Ising model on the body-centred tetragonal lattice, with J₁, J₂, J₃, J₅, J₆ and h

The infinite body-centred tetragonal lattice consists of the integer points (x, y, z) with all three coordinates even or all odd, with metric R² = x² + y² + 3z². Each site has a spin σ = ±1, and H = Σ J σᵢσⱼ − Σ h σᵢ, counting each pair once, with couplings labelled by symmetry class.

class | R² | example | pairs per site
1 | 4 | (0,0,0) to (2,0,0) | 2
2 | 5 | (0,0,0) to (1,1,1) | 4
3 | 8 | (0,0,0) to (2,2,0) | 2
5 | 13 | (0,0,0) to (3,1,1) | 8
6 | 16 | (0,0,0) to (2,0,2), Δz = ±2 | 4

Bound the ground-state energy per site, E₀, for (J₁, J₂, J₃, J₅, J₆, h) = (4, −3, 1, 2, −1, 3), (4, 2, −2, 3, −2, 51), (3, 3, 1, −1, 1, 35), (4, 2, 2, −1, 1, 14), (4, 1, 2, −1, −1, 2) and (12, 9, 11, −2, 7, 100).

With spatial averages M = ⟨σ⟩ and C = ⟨σᵢσⱼ⟩, the energy per site is E = 2J₁C₁ + 4J₂C₂ + 2J₃C₃ + 8J₅C₅ + 4J₆C₆ − hM. An inequality that holds in every state of a small cluster can be averaged over all the cluster's symmetry images. That makes it a linear constraint on these moments in any configuration, periodic or not. Below, a, b, c, … are the values on a cluster's sites, in order, and brackets give the classes of their pairs. Each step adds a constraint that the last optimum violates, and minimizes E again. The steps were picked from a wider search, with the final certificate known.

For (4, −3, 1, 2, −1, 3), E = −3M + 8C₁ − 12C₂ + 2C₃ + 16C₅ − 4C₆. Term by term, E ≥ −45 at the moments (M, C₁, C₂, C₃, C₅, C₆) = (1, −1, 1, −1, −1, 1).
On the pair a (0,0,0), b (3,1,1) [in class 5], L₁ = ⟨(1−a)(1−b)⟩ = 1 − 2M + C₅ ≥ 0. It was −2 at the last optimum; now linear programming gives E ≥ −42 at (0, −1, 1, −1, −1, 1).
On the triangle a (0,0,0), b (0,2,0), c (3,1,1) [ab in class 1; ac, bc in 5], ⟨(a+b+c)²⟩ = 3 + 2C₁ + 4C₅ ≥ 1, as the sum is odd, so L₂ = 1 + C₁ + 2C₅ ≥ 0. It was −2; now E ≥ −55/2 at (1/2, −1, 1, −1, 0, 1).
On (−2,0,0), (1,1,1), (0,0,2) [bc in 2; ab in 5; ac in 6], (a+b−c)² ≥ 1 gives L₃ = 1 − C₂ + C₅ − C₆ ≥ 0. It was −1; now E ≥ −47/2 at (1/2, −1, 1, −1, 0, 0).
On (0,0,0), (2,0,0), (1,1,1) [ab in 1; ac, bc in 2], (a+b−c)² ≥ 1 gives L₄ = 1 + C₁ − 2C₂ ≥ 0. It was −2; now E ≥ −18 at (0, 1, 1, −1, −1, −1).
On (0,0,0), (3,1,1), (1,3,1) [bc in 3; ab, ac in 5], (a+b+c)² ≥ 1 gives L₅ = 1 + C₃ + 2C₅ ≥ 0. It was −2; now E ≥ −31/2 at (1/2, −1, 0, −1, 0, 1).
On (2,0,0), (0,2,0), (0,0,2) [ab in 3; ac, bc in 6], (a+b−c)² ≥ 1 gives L₆ = 1 + C₃ − 2C₆ ≥ 0. It was −2; now E ≥ −15 at (1/3, −1/3, 1/3, −1/3, −1/3, 1/3).
On the tetrahedron a (1,1,−1), b (0,0,0), c (0,2,0), d (3,1,1) [bc in 1; ab, ac in 2; bd, cd in 5; ad in 6], ⟨(b+c+d−a−1)²⟩ = 5 − 4M + 2C₁ − 4C₂ + 4C₅ − 2C₆ ≥ 1, so L₇ = 2 − 2M + C₁ − 2C₂ + 2C₅ − C₆ ≥ 0. It was −2/3; now E ≥ −14 at (0, −1/3, 1/3, −1/3, −1/3, 1/3).
The certificate is E + 14 = (13/4)L₂ + (5/2)L₃ + (13/4)L₄ + 2L₅ + (3/2)L₇, in which no term is negative. From above, a search of periodic cells suggests σ = −1 only where x − y ≡ 0, 2 mod 8 (4-site cell). Per cell 4 of 8, 4 of 16, 4 of 8, 24 of 32 and 8 of 16 pairs are antiparallel, and the moments are (0, 0, 1/2, 0, −1/2, 0), so E₀ = −14.
Relative to the ordering energy (a uniformly random configuration’s energy minus this one’s), 14, the gap went 221%, 200%, 96%, 68%, 29%, 11%, 7.1%, 0, and dropping one constraint reopens it to 46% (L₂), 36% (L₃), 46% (L₄), 29% (L₅) or 7.1% (L₇). The simpler choice of σ = −1 only where x − y ≡ 0 mod 3 (3-site cell) has moments (1/3, −1/3, 1/3, 1/3, −1/3, −1/3), so the certificate's nonzero terms are L₃ = 2/3 and L₅ = 2/3, and it lies (5/2)·(2/3) + 2·(2/3) = 3 above the lower bound.

For (4, 2, −2, 3, −2, 51), E = −51M + 8C₁ + 8C₂ − 4C₃ + 24C₅ − 8C₆. With L₁ to L₇, E ≥ −55 at (1, −1, −1, 1, 1, 1).
On (0,0,0), (1,1,1) [in class 2], L₈ = ⟨(1−a)(1−b)⟩ = 1 − 2M + C₂ ≥ 0. It was −2; now E ≥ −127/3 at (1/3, −1/3, −1/3, 1, −1/3, 1).
On the tetrahedron a (0,0,0), b (0,2,0), c (1,1,1), d (3,1,1) [ab, cd in 1; ac, bc in 2; ad, bd in 5], ⟨(a+b+c+d−1)²⟩ = 5 − 8M + 4C₁ + 4C₂ + 4C₅ ≥ 1, so L₉ = 1 − 2M + C₁ + C₂ + C₅ ≥ 0. It was −2/3; now E ≥ −75/2 at (1/2, 0, 0, 1, 0, 1).
The certificate is E + 75/2 = (61/4)L₁ + (3/4)L₇ + (9/4)L₈ + (29/4)L₉ + 4(1 − C₃) + (29/4)(1 − C₆). Take σ = −1 only where x + y + z ≡ 0 mod 4 (4-site cell). Per cell 4 of 8, 8 of 16, 0 of 8, 16 of 32 and 0 of 16 pairs are antiparallel, which matches the optimum, so E₀ = −75/2.
Relative to the ordering energy, 75/2, the gap went 47%, 13%, 0, and dropping one constraint reopens it to 21% (L₁), 1.3% (L₇), 4.0% (L₈) or 13% (L₉). For general couplings the multipliers are (8J₂ + 48J₅ − 12J₁ − h)/4 on L₁, (4J₁ − 8J₂ − 16J₅ + h)/4 on L₇, (4J₁ − 8J₂ − 48J₅ + 3h)/4 on L₈, (4J₁ + 8J₂ + 16J₅ − h)/4 on L₉, −2J₃ on (1 − C₃) and (8J₂ + 16J₅ − 4J₁ − 16J₆ − h)/4 on (1 − C₆). Varying h alone, the proof holds for 48 ≤ h ≤ 80. Below 48 the structure is beaten by σ = −1 only where x ≡ 0 mod 2 (2-site cell), with moments (0, 1, −1, 1, −1, 1). Above 80 it is beaten by σ = +1 everywhere, with moments (1, 1, 1, 1, 1, 1).

For (3, 3, 1, −1, 1, 35), E = −35M + 6C₁ + 12C₂ + 2C₃ − 8C₅ + 4C₆. With L₁ to L₉, E ≥ −75/2 at (1/2, −1, 0, −1, 1, −1).
On (0,0,0), (2,0,0) [in class 1], L₁₀ = ⟨(1−a)(1−b)⟩ = 1 − 2M + C₁ ≥ 0. It was −1; now E ≥ −32 at (0, −1, −1, −1, 1, −1).
On the sites of L₅, (b+c−a)² ≥ 1 gives L₁₁ = 1 + C₃ − 2C₅ ≥ 0. It was −2; now E ≥ −28 at (0, −1, −1, 1, 1, −1).
On the sites of L₂, (a+b−c)² ≥ 1 gives L₁₂ = 1 + C₁ − 2C₅ ≥ 0. It was −2; now E ≥ −27 at (1, 1, 1, 1, 1, −1).
On (0,0,0), (2,0,2) [in class 6], L₁₃ = ⟨(1−a)(1−b)⟩ = 1 − 2M + C₆ ≥ 0. It was −2; now E ≥ −67/3 at (1/3, −1/3, −1/3, −1/3, 1/3, −1/3).
On the tetrahedron a (0,0,0), b (2,0,0), c (1,−1,1), d (1,1,1) [ab, cd in 1; ac, ad, bc, bd in 2], ⟨(a+b+c+d−1)²⟩ = 5 − 8M + 4C₁ + 8C₂ ≥ 1, so L₁₄ = 1 − 2M + C₁ + 2C₂ ≥ 0. It was −2/3; now E ≥ −43/2 at (1/2, 0, 0, 0, 1/2, 0).
On a (0,0,0), b (2,2,0), c (1,1,1), d (2,0,2), e (0,2,2) [ac, bc, cd, ce in 2; ab, de in 3; ad, ae, bd, be in 6], ⟨(a+b+c+d+e−2)²⟩ = 9 − 20M + 8C₂ + 4C₃ + 8C₆ ≥ 1, so L₁₅ = 2 − 5M + 2C₂ + C₃ + 2C₆ ≥ 0. It was −1/2; now E ≥ −21 at (3/5, 1/5, 1/5, 1/5, 3/5, 1/5).
The certificate is E + 21 = 10L₈ + 3L₁₀ + L₁₁ + 3L₁₂ + 2L₁₃ + L₁₅. Take σ = −1 only where 2x + y ≡ 0 mod 5 (5-site cell). Per cell 4 of 10, 8 of 20, 4 of 10, 8 of 40 and 8 of 20 pairs are antiparallel, which matches the optimum, so E₀ = −21.
Relative to the ordering energy, 21, the gap went 79%, 52%, 33%, 29%, 6.3%, 2.4%, 0, and dropping one constraint reopens it to 48% (L₈), 8.2% (L₁₀), 2.7% (L₁₁), 12% (L₁₂), 9.5% (L₁₃) or 2.4% (L₁₅). As C₅ = 3/5 − (2/5)L₈ + (3/10)L₁₀ − (1/5)L₁₁ − (3/10)L₁₂ − (2/5)L₁₃ + (1/5)L₁₅, any configuration within ε of E₀ has 3/5 − (1/5)ε ≤ C₅ ≤ 3/5 + (1/5)ε.

For (4, 2, 2, −1, 1, 14), E = −14M + 8C₁ + 8C₂ + 4C₃ − 8C₅ + 4C₆. With L₁ to L₁₅, E ≥ −14 at (0, −1, 0, −1, 0, −1/2).
On the square a (0,0,0), b (2,0,0), c (0,2,0), d (2,2,0) [ab, ac, bd, cd in 1; ad, bc in 3], ⟨(a+b+c+d−1)²⟩ = 5 − 8M + 8C₁ + 4C₃ ≥ 1, so L₁₆ = 1 − 2M + 2C₁ + C₃ ≥ 0. It was −2; now E ≥ −110/9 at (−1/3, −5/9, −5/9, −5/9, 2/9, −1).
On (0,0,0), (3,1,1), (0,2,2) [ab, bc in 5; ac in 6], (a−b+c)² ≥ 1 gives L₁₇ = 1 − 2C₅ + C₆ ≥ 0. It was −4/9; now E ≥ −11 at (−1/2, −1/2, −3/4, −1, 0, −1).
On the tetrahedron a (0,0,0), b (2,2,0), c (2,0,2), d (0,2,2) [ab, cd in 3; ac, ad, bc, bd in 6], ⟨(a+b+c+d−1)²⟩ = 5 − 8M + 4C₃ + 8C₆ ≥ 1, so L₁₈ = 1 − 2M + C₃ + 2C₆ ≥ 0. It was −1; now E ≥ −54/5 at (1/5, −1/5, −1/5, −1/5, 2/5, −1/5).
The certificate is E + 54/5 = (6/5)L₁₁ + (14/5)L₁₂ + (18/5)L₁₄ + (2/5)L₁₅ + (4/5)L₁₆ + (8/5)L₁₈. Take σ = −1 only where 2x + y ≡ 0, 2 mod 5 (5-site cell). Per cell 6 of 10, 12 of 20, 6 of 10, 12 of 40 and 12 of 20 pairs are antiparallel, which matches the optimum, so E₀ = −54/5.
Relative to the ordering energy, 54/5, the gap went 30%, 13%, 1.9%, 0, and dropping one constraint reopens it to 11% (L₁₁), 30% (L₁₄), 1.9% (L₁₅), 11% (L₁₆) or 1.9% (L₁₈). Dropping just L₁₂ costs nothing. As C₂ = −1/5 + (3/10)L₁₁ − (3/10)L₁₂ + (9/10)L₁₄ − (2/5)L₁₅ − (3/10)L₁₆ + (2/5)L₁₈, any configuration within ε of E₀ has −1/5 − ε ≤ C₂ ≤ −1/5 + (1/4)ε.

For (4, 1, 2, −1, −1, 2), E = −2M + 8C₁ + 4C₂ + 4C₃ − 8C₅ − 4C₆. With L₁ to L₁₈, E ≥ −14 at (−1, −1, −1, −1, 0, 0).
On (0,0,0), (2,0,0), (0,2,0) [ab, ac in 1; bc in 3], (a+b+c)² ≥ 1 gives L₁₉ = 1 + 2C₁ + C₃ ≥ 0. It was −2; now E ≥ −32/3 at (−2/3, −1/3, −1, −1/3, 1/3, 1/3).
On the sites of L₄, (a+b+c)² ≥ 1 gives L₂₀ = 1 + C₁ + 2C₂ ≥ 0. It was −4/3; now E ≥ −28/3 at (0, −1/3, −1/3, −1/3, 1/3, 1/3).
On a (−2,0,0), b (0,2,0), c (1,−1,1), d (1,1,1), e (0,0,2) [cd in 1; bd, ce, de in 2; ab in 3; ac, ad, bc in 5; ae, be in 6], ⟨(c+d+e−a−b)²⟩ = 5 + 2C₁ + 2C₂ + 2C₃ − 6C₅ − 4C₆ ≥ 1, so L₂₁ = 2 + C₁ + C₂ + C₃ − 3C₅ − 2C₆ ≥ 0. It was −2/3; now E ≥ −8 at (0, −1, 0, 1, 0, 1).
The certificate is E + 8 = L₁₂ + L₁₄ + 2L₁₉ + 2L₂₁. Take σ = −1 only where x + y + z ≡ 0, 1 mod 4 (4-site cell). Per cell 8 of 8, 8 of 16, 0 of 8, 16 of 32 and 0 of 16 pairs are antiparallel, which matches the optimum, so E₀ = −8.
Relative to the ordering energy, 8, the gap went 75%, 33%, 17%, 0, and dropping one constraint reopens it to 14% (L₁₂), 25% (L₁₉) or 17% (L₂₁). Dropping just L₁₄ costs nothing. For general couplings the multipliers are 3J₆ − 4J₅ on L₁₂, 2J₂ + J₆ on L₁₄, (h − 4J₂ − 2J₆)/2 on L₁₆, (4J₂ + 4J₃ + 6J₆ − h)/2 on L₁₉, −2J₆ on L₂₁ and 2J₁ − 2J₂ − 4J₃ + 4J₅ − 6J₆ on (1 + C₁). Varying J₆ alone, the proof holds for −4/3 ≤ J₆ ≤ −1.

For (12, 9, 11, −2, 7, 100), E = −100M + 24C₁ + 36C₂ + 22C₃ − 16C₅ + 28C₆. With L₁ to L₂₁, E ≥ −51 at (1/2, 0, 0, 0, 1/2, 1/4).
On a (0,0,0), b (2,0,0), c (0,2,0), d (2,2,0), e (1,1,1) [ab, ac, bd, cd in 1; ae, be, ce, de in 2; ad, bc in 3], ⟨(a+b+c+d+e−2)²⟩ = 9 − 20M + 8C₁ + 8C₂ + 4C₃ ≥ 1, so L₂₂ = 2 − 5M + 2C₁ + 2C₂ + C₃ ≥ 0. It was −1/2; now E ≥ −49 at (1/2, 0, 1/4, 0, 1/2, 0).
On a (0,0,0), b (2,0,0), c (0,2,0), d (2,2,0), e (−1,−1,1), f (1,−1,1), g (−1,1,1), k (1,1,1), add these lines, whose means follow the arrows:
  −2(b + c + f + g) − 4(a + d + e + k) → −24M
  3(bd + cd + ef + eg) + 2(ab + ac + fk + gk) → 20C₁
  2ak − (bf + cg) → 0, in class 2
  2(ad + bc + ek + fg) → 8C₃
  −2(be + bg + ce + cf + df + dg) → −12C₅
Over 2⁸ states the least sum is −16, so L₂₃ = 4 − 6M + 5C₁ + 2C₃ − 3C₅ ≥ 0. It was −1/2; now E ≥ −146/3 at (1/3, −1/3, 0, 1/3, 1/3, −1/3).
The certificate is E + 146/3 = (1/3)L₁₀ + 7L₁₂ + 14L₁₅ + (8/3)L₁₆ + 4L₂₂ + (2/3)L₂₃. Take σ = −1 only where 2x + y ≡ 0, 1 mod 6 (6-site cell). Per cell 8 of 12, 12 of 24, 4 of 12, 16 of 48 and 16 of 24 pairs are antiparallel, which matches the optimum, so E₀ = −146/3.
Relative to the ordering energy, 146/3, the gap went 4.8%, 0.68%, 0, and dropping one constraint reopens it to 7.8% (L₁₅), 1.0% (L₂₂) or 0.68% (L₂₃). Dropping just L₁₀, L₁₂ or L₁₆ costs nothing. For general couplings the multipliers are (8J₁ − 6J₂ − 20J₃ + 16J₅ + 16J₆ + h)/6 on L₁₀, (4J₁ + 6J₂ − 4J₃ + 8J₆ − h)/2 on L₁₂, 2J₆ on L₁₅, (8J₁ + 6J₂ − 2J₃ + 16J₅ + 16J₆ − 2h)/3 on L₁₆, 2J₂ − 2J₆ on L₂₂ and (4J₃ + h − 4J₁ − 6J₂ − 8J₅ − 8J₆)/3 on L₂₃. Varying J₃ alone, the proof holds for 21/2 ≤ J₃ ≤ 111/10.

The searches whose results were kept took 2 s.